Handy–Bessis bounds for the potential x⁶ − 6x³ − 5x on x > 0

A particle is held in x > 0 by a hard wall, where ψ = 0. It has H = ½p² + V, with V = x⁶ − 6x³ − 5x and ħ = m = 1. Bound the lowest level, E₀.

Bounds, including derived ones, are rounded outwards (lower ones down, upper ones up). Widths and widening factors come from the printed numbers.

The lowest state has no node, so μₜ = ∫xᵗψ dx are the moments of a positive measure. For a test function h, (H − E)h = R with
  R = −0.5h″ + (x⁶ − 6x³ − 5x − E)h.
At E = E₀, ∫Rψ dx = −σh(0), where σ = 0.5|ψ′| at x = 0. Taking h = xᵗ gives
  μₜ₊₆ − 6μₜ₊₃ − 5μₜ₊₁ − Eμₜ − 0.5t(t − 1)μₜ₋₂ + σδₜ₀ = 0
With μ₀ = 1, in terms of E, μ₁, μ₂, μ₃, μ₄, μ₅ and μ₆,
  σ = E + 5μ₁ + 6μ₃ − μ₆
  μ₇ = Eμ₁ + 5μ₂ + 6μ₄
  μ₈ = 1 + Eμ₂ + 5μ₃ + 6μ₅
  μ₉ = 3μ₁ + Eμ₃ + 5μ₄ + 6μ₆

Their Hankel matrix must be positive, also when weighted by x. For instance,
  μ₅μ₇ − μ₆² = Eμ₁μ₅ + 5μ₂μ₅ + 6μ₄μ₅ − μ₆² ≥ 0
  μ₆μ₈ − μ₇² = μ₆ − E²μ₁² − 10Eμ₁μ₂ − 12Eμ₁μ₄ − 25μ₂² − 60μ₂μ₄ + Eμ₂μ₆ + 5μ₃μ₆ − 36μ₄² + 6μ₅μ₆ ≥ 0
Where that fails, some h has R > 0 and is not negative at a wall, which the integral above forbids at E₀. At E = −14,
  h = x⁴ − 5.8x³ + 12x² − 10.57x + 3.61
  h″ = 12x² − 34.8x + 24
  R = x¹⁰ − 5.8x⁹ + 12x⁸ − 16.57x⁷ + 38.41x⁶ − 77x⁵ + 106.42x⁴ − 162.86x³ + 214.85x² − 148.63x + 38.54
R is positive for x > 0, with minimum 0.028 at x ≈ 1.50. As h > 0 too, the local energy E + R/h exceeds E, and E₀ > −14 (Barta).
At E = −10.6,
  h = x⁸ − 40x⁶ + 168x⁵ − 294x⁴ + 254x³ − 109x² + 17.3x + 1.2
  h″ = 56x⁶ − 1200x⁴ + 3360x³ − 3528x² + 1524x − 218
  R = x¹⁴ − 40x¹² + 162x¹¹ − 294x¹⁰ + 489x⁹ − 1106.4x⁸ + 1981.3x⁷ − 2814.8x⁶ + 3904.8x⁵ − 3890.2x⁴ + 1550.2x³ + 522.1x² − 584.62x + 121.72
R is positive for x > 0, with minimum 0.069 at x ≈ 1.17. Here h(0) = 1.2, and h changes sign at x ≈ 0.706 and 2.04. Kept only where h < 0, so that hR < 0, the test function is a trial state of energy below E, so E₀ < −10.6.
The table has the best bounds found as more moments are used, each with an exactly checked h. Diagonalization guides the search for E. The interval's width is relative to the first excitation energy, E₁ − E₀ ≈ 7.73.

moments up to | matrix size | E₀ | width | seconds
x⁶ | 4 | ≥ −16.4 | — | 0.03
x⁸ | 5 | ≥ −16.4 | — | 0.03
x¹⁰ | 6 | ≥ −13.9 | — | 0.04
x¹² | 7 | [−13.1, −6.4] | 0.87 | 0.07
x¹⁴ | 8 | [−12.9, −10.9] | 0.26 | 0.07
x¹⁶ | 9 | [−11.92, −11.0] | 0.12 | 0.08
x²⁰ | 11 | [−11.747, −11.65] | 0.013 | 0.1
x²⁴ | 13 | [−11.721, −11.7118] | 0.0012 | 0.2
x²⁸ | 15 | [−11.7162, −11.71537] | 1.1×10⁻⁴ | 0.2
x³² | 17 | [−11.71564, −11.715574] | 8.5×10⁻⁶ | 0.3
x⁴⁰ | 21 | [−11.71558879, −11.71558847] | 4.1×10⁻⁸ | 0.8

With moments up to x²⁰: leaving out the matrix weighted by x widens the interval to [−11.91, −11.62], by a factor of 3.0. Any positive factor may multiply both the measure and the test function, which changes the recursion. With moments up to x²⁰, and factors scaled to the diagonalized state's size:

factor | E₀ | width
exp(−0.4x) | [−11.766, −11.670] | 0.012
exp(−x) | [−11.80, −11.681] | 0.015
exp(−3x) | [−11.77, −11.58] | 0.025
exp(−0.15x²) | [−11.760, −11.680] | 0.010
exp(−0.4x²) | [−11.77, −11.698] | 0.0093
exp(−x²) | [−11.728, −11.671] | 0.0074

With the factor exp(−x²),
  R = −0.5h″ + 2xh′ + (x⁶ − 6x³ − 2x² − 5x + 1 − E)h
  μₜ₊₆ − 6μₜ₊₃ − 2μₜ₊₂ − 5μₜ₊₁ + [(2t + 1) − E]μₜ − 0.5t(t − 1)μₜ₋₂ + σδₜ₀ = 0
At E = −12.3,
  h = x⁸ − 7x⁷ + 19x⁶ − 25.6x⁵ + 18x⁴ − 5.5x³ − 0.13x² + 0.36x + 0.013
  h′ = 8x⁷ − 49x⁶ + 114x⁵ − 128x⁴ + 72x³ − 16.5x² − 0.26x + 0.36
  h″ = 56x⁶ − 294x⁵ + 570x⁴ − 512x³ + 216x² − 33x − 0.26
  R = x¹⁴ − 7x¹³ + 19x¹² − 31.6x¹¹ + 58x¹⁰ − 110.5x⁹ + 179.77x⁸ − 342.54x⁷ + 577.713x⁶ − 527.7x⁵ + 124x⁴ + 149.702x³ − 112.075x² + 21.943x + 0.3029
R is positive for x > 0, with minimum 0.016 at x ≈ 1.01. Also h > 0, so E₀ > −12.3.

moments up to | E₀ with this factor | width | seconds
x⁶ | ≥ −20.1 | — | 0.03
x⁸ | ≥ −14.8 | — | 0.04
x¹⁰ | [−14.2, −3.7] | 1.4 | 0.06
x¹² | [−13.7, −10.1] | 0.47 | 0.06
x¹⁴ | [−12.15, −10.2] | 0.25 | 0.07
x¹⁶ | [−11.97, −11.44] | 0.069 | 0.07
x²⁰ | [−11.728, −11.671] | 0.0074 | 0.1
x²⁴ | [−11.7176, −11.7131] | 5.8×10⁻⁴ | 0.2
x²⁸ | [−11.71586, −11.71550] | 4.7×10⁻⁵ | 0.3
x³² | [−11.715606, −11.715581] | 3.2×10⁻⁶ | 0.4
x⁴⁰ | [−11.71558869, −11.71558859] | 1.3×10⁻⁸ | 0.9

Let E* be the lowest level for V = x⁶ − 6x³ − 2.5x. With test functions exp(−x²) h,
  R = −0.5h″ + 2xh′ + (x⁶ − 6x³ − 2x² − 2.5x + 1 − E)h
  μₜ₊₆ − 6μₜ₊₃ − 2μₜ₊₂ − 2.5μₜ₊₁ + [(2t + 1) − E]μₜ − 0.5t(t − 1)μₜ₋₂ + σδₜ₀ = 0
  σ = −1 + E + 2.5μ₁ + 2μ₂ + 6μ₃ − μ₆
  μ₇ = −3μ₁ + Eμ₁ + 2.5μ₂ + 2μ₃ + 6μ₄
  μ₈ = 1 − 5μ₂ + Eμ₂ + 2.5μ₃ + 2μ₄ + 6μ₅
At E = −11,
  h = x⁶ + 100x⁵ − 100x⁴ + 70x² − 40x + 14
  h′ = 6x⁵ + 500x⁴ − 400x³ + 140x − 40
  h″ = 30x⁴ + 2000x³ − 1200x² + 140
  R = x¹² + 100x¹¹ − 100x¹⁰ − 6x⁹ − 532x⁸ + 357.5x⁷ − 12x⁶ + 2030x⁵ − 1915x⁴ − 1179x³ + 1792x² − 595x + 98
R is positive for x > 0, with minimum 20 at x ≈ 1.41. Also h > 0, so E* > −11.
At E = −6.4,
  h = x⁶ − 9x⁴ + 14x³ − 8.8x² + 2x + 0.06
  h′ = 6x⁵ − 36x³ + 42x² − 17.6x + 2
  h″ = 30x⁴ − 108x² + 84x − 17.6
  R = x¹² − 9x¹⁰ + 8x⁹ − 10.8x⁸ + 53.5x⁷ − 46.54x⁶ + 47.3x⁵ − 183x⁴ + 205.24x³ − 51.44x² − 23.35x + 9.244
R is positive for x > 0, with minimum 0.023 at x ≈ 1.07. Here h(0) = 0.06, and h changes sign at x ≈ 0.595 and 1.98, so E* < −6.4.
Moments up to x⁴⁰ put E* in [−8.28934192, −8.28934184], and E* − E₀ in [3.42624667, 3.42624685].